Is there a gap in a qubit chain with the move 0010 ↔ 0100?

Each site of an infinite chain has the states |0⟩, |1⟩, and H = Σhᵢ, where hᵢ acts on 4 consecutive sites as P₁ + P₂, with orthogonal projectors on
P₁: |0010⟩ − 3|0100⟩
P₂: the span of |0001⟩, |0101⟩
Bound Δ, the infimum of the positive spectrum over all finite defects and domain walls between zero-energy states.

All bounds are rounded outwards (lower ones down, upper ones up). The percentage width comes from the printed bounds, as does the percentage after “at least”, which is rounded down.

The moves conserve the count N(1). Up to period 3, the repeating patterns on which no term acts are 0, 1 and 011.

Upper bounds. H maps a finite defect in such patterns only to other shapes and positions of it, and any positive level among these is at least Δ (z is the Bloch phase per step, tried at ±1). A search of hundreds of defects for low levels gave these examples:
- …000 1 000… only hops, in steps of 1. On it 10H = 20 − 3z − 3z⁻¹. At z = 1 this is 7/5.
- …000 111… cannot move. On it H = 1.
- …111 0010 111… and …111 0100 111… form a closed class, which stays in place. On it 10H = [[11,−3], [−3,9]]. Here the lowest level is (10 − √10)/10 ≤ 0.6838.
- …111 01 000… reaches more than 1000 shapes. Keeping 3, 10, 40, 200, 1000 of them, always adding the narrowest neighbour (widths up to 4, 11, 41, 201, 1001), and minimizing ⟨H²⟩/⟨H⟩, which ignores zero modes, gives Δ ≤ 0.6201, 0.615396, 0.615396, 0.615396, 0.615396.

On 5 sites, h₁+h₂ splits the strings on which it acts into connected classes:
00001 (and 5 more with this spectrum): 1
00010 00100 01000: [[11,−3,0], [−3,10,−3], [0,−3,9]]/10, characteristic polynomial (x − 1)(100x² − 200x + 81), eigenvalues (10 − √19)/10, 1, (10 + √19)/10
00101 01001: [[11,−3], [−3,9]]/10, characteristic polynomial 10x² − 20x + 9, eigenvalues (10 − √10)/10, (10 + √10)/10
10010 10100: [[1,−3], [−3,9]]/10, eigenvalues 0, 1

On 7 sites, h₁+h₂+h₃+h₄ has these lowest classes:
0000010 0000100 0001000 0010000 0100000: [[11,−3,0,0,0], [−3,20,−3,0,0], [0,−3,20,−3,0], [0,0,−3,10,−3], [0,0,0,−3,9]]/10, eigenvalues 0.615, 1, 1.19, 1.82, …
0001010 0010010 0010100 0100010 0100100 0101000: [[21,−3,0,0,0,0], [−3,11,−3,−3,0,0], [0,−3,20,0,−3,0], [0,−3,0,20,−3,0], [0,0,−3,−3,19,−3], [0,0,0,0,−3,19]]/10, eigenvalues 0.843, 1.48, 1.97, 2, …
0010110 0100110 (and 3 more with this spectrum): [[11,−3], [−3,9]]/10, characteristic polynomial 10x² − 20x + 9, eigenvalues (10 − √10)/10, (10 + √10)/10
1000010 1000100 1001000 1010000: [[11,−3,0,0], [−3,20,−3,0], [0,−3,10,−3], [0,0,−3,9]]/10, characteristic polynomial (x − 1)(50x³ − 200x² + 236x − 81), eigenvalues 0.612, 1, 1.22, 2.17
1001010 1010010 1010100: [[11,−3,0], [−3,10,−3], [0,−3,19]]/10, eigenvalues 7/10, 13/10, 2
1100010 1100100 1101000: [[11,−3,0], [−3,10,−3], [0,−3,9]]/10, characteristic polynomial (x − 1)(100x² − 200x + 81), eigenvalues (10 − √19)/10, 1, (10 + √19)/10

A short certificate, checked exactly, is M = 0.3{h₁,h₂} + 0.45{h₂,h₃} + 0.25{h₃,h₄} + 0.5{h₁,h₃} + 0.5{h₂,h₄} + {h₁,h₄} + ΣᵢΣ_P aᵢ(P) Pᵢ ≥ 0, where h = ΣP:
projector | a₁, a₂, a₃, a₄ | 1 − Σa
P₁ | 0.07, 0.18, 0.16, 0.06 | 0.53
P₂ | 0.01, 0.14, 0.28, 0.04 | 0.53
The anticommutators have total weight 1 at each distance up to 3, as in H², and farther terms commute and have products ≥ 0. So the translates of M add up to at most H² − 0.53H, and Δ ≥ 0.53.

Lower bounds. Let εₘ be the least nonzero level of m consecutive terms with open ends. Terms more than 3 apart commute, so their products are ≥ 0, and ‖h‖ ≤ 1. Squaring the block and adding its translates, as Knabe did, then gives Δ ≥ (mεₘ − 3²)/(m − 3), which no length below makes positive. More flexibly, a semidefinite program makes Σᵢⱼhᵢhⱼ/(m − |i − j|) − γΣhᵢ/m + Y⊗1 − 1⊗Y ≥ 0 on the block, where Y acts on the excited states of m − 1 terms, within each class of strings that they connect. Over all translates Y cancels and only distant products are missing, so H² ≥ γH and Δ ≥ γ.
m | largest matrix | εₘ ≥ | in the class of | unknowns in Y | γ | seconds
4 | 6 | 0.5641 | 1100010 | 48 | 0.615394 | 0.2
5 | 10 | 0.5641 | 01100010 | – | not run | 0.04
6 | 15 | 0.5641 | 001100010 | – | not run | 0.08
7 | 21 | 0.5641 | 0011100010 | – | not run | 0.1
8 | 35 | 0.5641 | 00111100010 | – | not run | 0.2
9 | 56 | 0.5641 | 001101100010 | – | not run | 0.4

What mattered at m = 4. Each version of that inequality is limited by a worst block state (uncertified), whose products at distance 0, 1, … add up to about the best γ, in units of its energy. With Y = 0 it has ≈0, ≈0, 50, 50% of its energy on successive terms, whereas Y forces equal shares.
version | % of its energy in the leading parts of h | products by distance | γ
Y = 0 | P₁: 74, P₂: 26 | 1.000, −0.581, ≈0, ≈0 | 0.418
full | P₁: 96, P₂: 4 | 1.000, −0.453, 0.068, ≈0 | 0.615394

So 0.615394 ≤ Δ ≤ 0.615396, a width of under 0.001% of the upper bound. The level ε₉ ≤ 0.5642, with ≈0, ≈0, ≈0, ≈0, ≈0, ≈0, ≈0, 50, 50% of its energy on successive terms (averaged over its degenerate states), lies at least 8.3% below Δ: the ends put it inside the bulk gap.